Electrons at fillings 1/9, 1/3 and 1/2 of the n = 1 Landau level, with Rytova–Keldysh screening

Spin-polarized electrons on the infinite plane are confined to the n = 1 Landau level, with ν particles per flux quantum. Lengths are in magnetic lengths ℓ, and energies in e²/ℓ. The sheet is polarizable, with screening length 6. The pair potential is v(r) = ∫₀^∞ exp(−z) dz/√(r² + 36z²), with transform v̂(k) = 2π/(k(1 + 6k)). The level's form factor is F = 1 − (1/2)x, with x = k². We bound ε, the least interaction energy per particle less the uniform mean field, in this projected model.

Bounds are rounded outwards: lower ones and their terms down, and upper ones (the trial states' energies) up. Gaps and percentages come from the printed numbers.

The guiding centres Rⱼ have a structure factor s = ⟨|Σⱼ exp(ik·Rⱼ)|²⟩/N ≥ 0, averaged over angles and without the mean density's peak. Write x = k² and [f] = ∫s f exp(−x/2) dx. A particle has on average aₘ = 2ν − 2(−1)ᵐ + [Lₘ] ≥ 0 partners of relative angular momentum m, with Laguerre's Lₘ(x). The statistics make aₘ = 0 for even m. With U = (1 − (1/2)x)² v̂/(4π), ε = ε₀ + [U]/2, where ε₀ = −½∫U exp(−x/2) dx = −0.135885, rounded down. Since s ≥ 0, any W ≤ U has [W] ≤ [U]. A certificate is a W whose moment the constraints bound from below. Interval arithmetic proves each inequality for all x > 0.

Those are the pair constraints. For three-fermion operators O, ⟨O†O + OO†⟩ ≥ 0 gives matrix conditions on the same unknowns. T2 is for a pair with odd m and a hole with angular momentum j about it, up to some m + j. Its diagonal is aₘ/4 + [ψ] ≥ 1, where ψ = 2(i!/(i + l)!) xˡ Lᵢ⁽ˡ⁾(x)² exp(−x/2), i = min(m, j) and l = |m − j|. T1 is for three particles, up to some total angular momentum, and starts with 3a₁ + a₃ ≥ 16 − 16/(3ν).

ν = 1/9.
W = 0.0475L₀ + 0.0291L₁ + 0.0256L₂ + 0.0144L₃ + 0.0078L₄ + 0.0042L₅ + 0.0018L₆ + 0.0007L₇ = 0.1311 − 0.1914x + 0.1993x²/2 − 0.1481x³/6 + 0.0803x⁴/24 − 0.0297x⁵/120 + 0.0067x⁶/720 − 0.0007x⁷/5040 ≤ U

x | 0.5 | 1 | 2 | 3.9 | 7 | 9.5 | 15
U | 0.07587 | 0.01786 | 0 | 0.01778 | 0.07000 | 0.1170 | 0.2250
W | 0.05743 | 0.01777 | −0.00438 | 0.01770 | 0.06179 | 0.1148 | 0.07823

So [W] = 0.0686 − 0.2622ν + 0.0291a₁ + 0.0144a₃ + 0.0042a₅ + 0.0007a₇, and ε ≥ −0.135885 + 0.019733 = −0.116152.

ν = 1/3. Use T2 for m = 1 and j = 2, with ψ = x(2 − x)² exp(−x/2). The optimum with pair constraints alone violates it, with a₁/4 + [ψ] = 0.788.
W = 0.00556L₀ + 0.00108L₁ + 0.00434L₂ + 0.00051L₃ + 0.00432ψ = 0.01149 − 0.01129x + 0.00587x²/2 − 0.00051x³/6 + 0.00432ψ ≤ U

x | 0.5 | 1 | 1.9 | 4 | 7 | 13.1
U | 0.07587 | 0.01786 | 0.00010 | 0.01923 | 0.07000 | 0.1873
W | 0.01035 | 0.00567 | 0.00008 | 0.01720 | 0.06995 | 0.1862

So [W] = 0.02094 − 0.02298ν + 0.00051a₃ + 0.00432(a₁/4 + [ψ] − 1), and ε ≥ −0.13589 + 0.00664 = −0.12925.

ν = 1/2. Use T2 for m = 1 and j = 2, with ψ = x(2 − x)² exp(−x/2). The optimum with pair constraints alone violates it, with a₁/4 + [ψ] = 0.700.
W = 0.0076L₀ + 0.003075L₁ + 0.0048L₂ + 0.0006L₃ + 0.0051ψ = 0.016075 − 0.014475x + 0.0066x²/2 − 0.0006x³/6 + 0.0051ψ ≤ U

x | 0.5 | 1 | 1.8 | 4 | 7.4 | 13.2
U | 0.07587 | 0.01786 | 0.00041 | 0.01923 | 0.07736 | 0.1893
W | 0.01412 | 0.00789 | 0.00028 | 0.01562 | 0.07635 | 0.1815

So [W] = 0.009675 + 0.0051(a₁/4 + [ψ] − 1) + 0.0006(3a₁ + a₃ − 16/3), and ε ≥ −0.13589 + 0.00483 = −0.13106.

Upper bounds come from Hartree–Fock states. Uniform occupation gives νε₀, and each density wave adds its direct energy less its exchange.

State | ν = 1/9 | ν = 1/3 | ν = 1/2
uniform occupation | −0.01509 | −0.0452 | −0.0679
stripes | −0.09554 (period 7.2) | −0.1158 (period 5.3) | −0.1218 (period 5.2)
triangular Wigner crystal | −0.11076 | −0.1210 | −0.1226
triangular crystal of 2-particle bubbles | −0.08411 | −0.1201 | −0.1239
triangular crystal of 3-particle bubbles | – | −0.1134 | −0.1230

Optimized lower bounds follow, first from the pair constraints up to a given m, and last with one group of them left out.

Constraints | ν = 1/9 | ν = 1/3 | ν = 1/2 | Time
s ≥ 0 alone | −0.13589 | −0.1359 | −0.1359 | –
m ≤ 1 | −0.13589 | −0.1359 | −0.1359 | 0.04 s
m ≤ 3 | −0.12376 | −0.1298 | −0.1319 | 0.05 s
m ≤ 5 | −0.11850 | −0.1296 | −0.1319 | 0.06 s
m ≤ 7 | −0.11589 | −0.1295 | −0.1319 | 0.07 s
m ≤ 11 | −0.11399 | −0.1295 | −0.1319 | 0.09 s
m ≤ 15 | −0.11372 | −0.1295 | −0.1318 | 0.1 s
m ≤ 19 | −0.11372 | −0.1295 | −0.1318 | 0.1 s
pairs and T1 to 15 | −0.11372 | −0.1295 | −0.1305 | 0.2 s
pairs and T2 to 4 | −0.11372 | −0.1293 | −0.1310 | 0.1 s
pairs and T2 to 10 | −0.11372 | −0.1282 | −0.1302 | 0.3 s
pairs and T1 to 15 and T2 to 16 | −0.11370 | −0.1274 | −0.1296 | 1.4 s
m ≤ 19 without the statistics' zeros | −0.11372 | −0.1295 | −0.1319 | –
m ≤ 19 without aₘ ≥ 0 | −0.12870 | −0.1305 | −0.1319 | –

With gaps relative to the best trial state's gain over uniform occupation:
At ν = 1/9, −0.11370 ≤ ε ≤ −0.11076 (3.1%); T1 and T2 close 0.68% of the gap that pairs leave.
At ν = 1/3, −0.1274 ≤ ε ≤ −0.1210 (8.4%); T1 and T2 close 25% of the gap that pairs leave.
At ν = 1/2, −0.1296 ≤ ε ≤ −0.1239 (10%); T1 and T2 close 28% of the gap that pairs leave.

The first amplitudes at the relaxations' optima are uncertified, and 0 means under 0.0005.

m | 1 | 3 | 5 | 7
pseudopotential Vₘ | 0.210 | 0.177 | 0.152 | 0.136
ν = 1/9: aₘ with pair constraints | 0 | 0 | 0 | 0
with T1 and T2 | 0 | 0 | 0 | 0
in the best trial state | 0 | 0.0007 | 0.01 | 0.06
ν = 1/3: aₘ with pair constraints | 0.15 | 0 | 4.75 | 1.73
with T1 and T2 | 0.48 | 0.34 | 2.63 | 1.33
in the best trial state | 0.28 | 1.40 | 2.08 | 1.52
ν = 1/2: aₘ with pair constraints | 1.49 | 0 | 5.07 | 1.72
with T1 and T2 | 1.34 | 1.32 | 2.92 | 1.82
in the best trial state | 1.46 | 1.64 | 2.28 | 2.47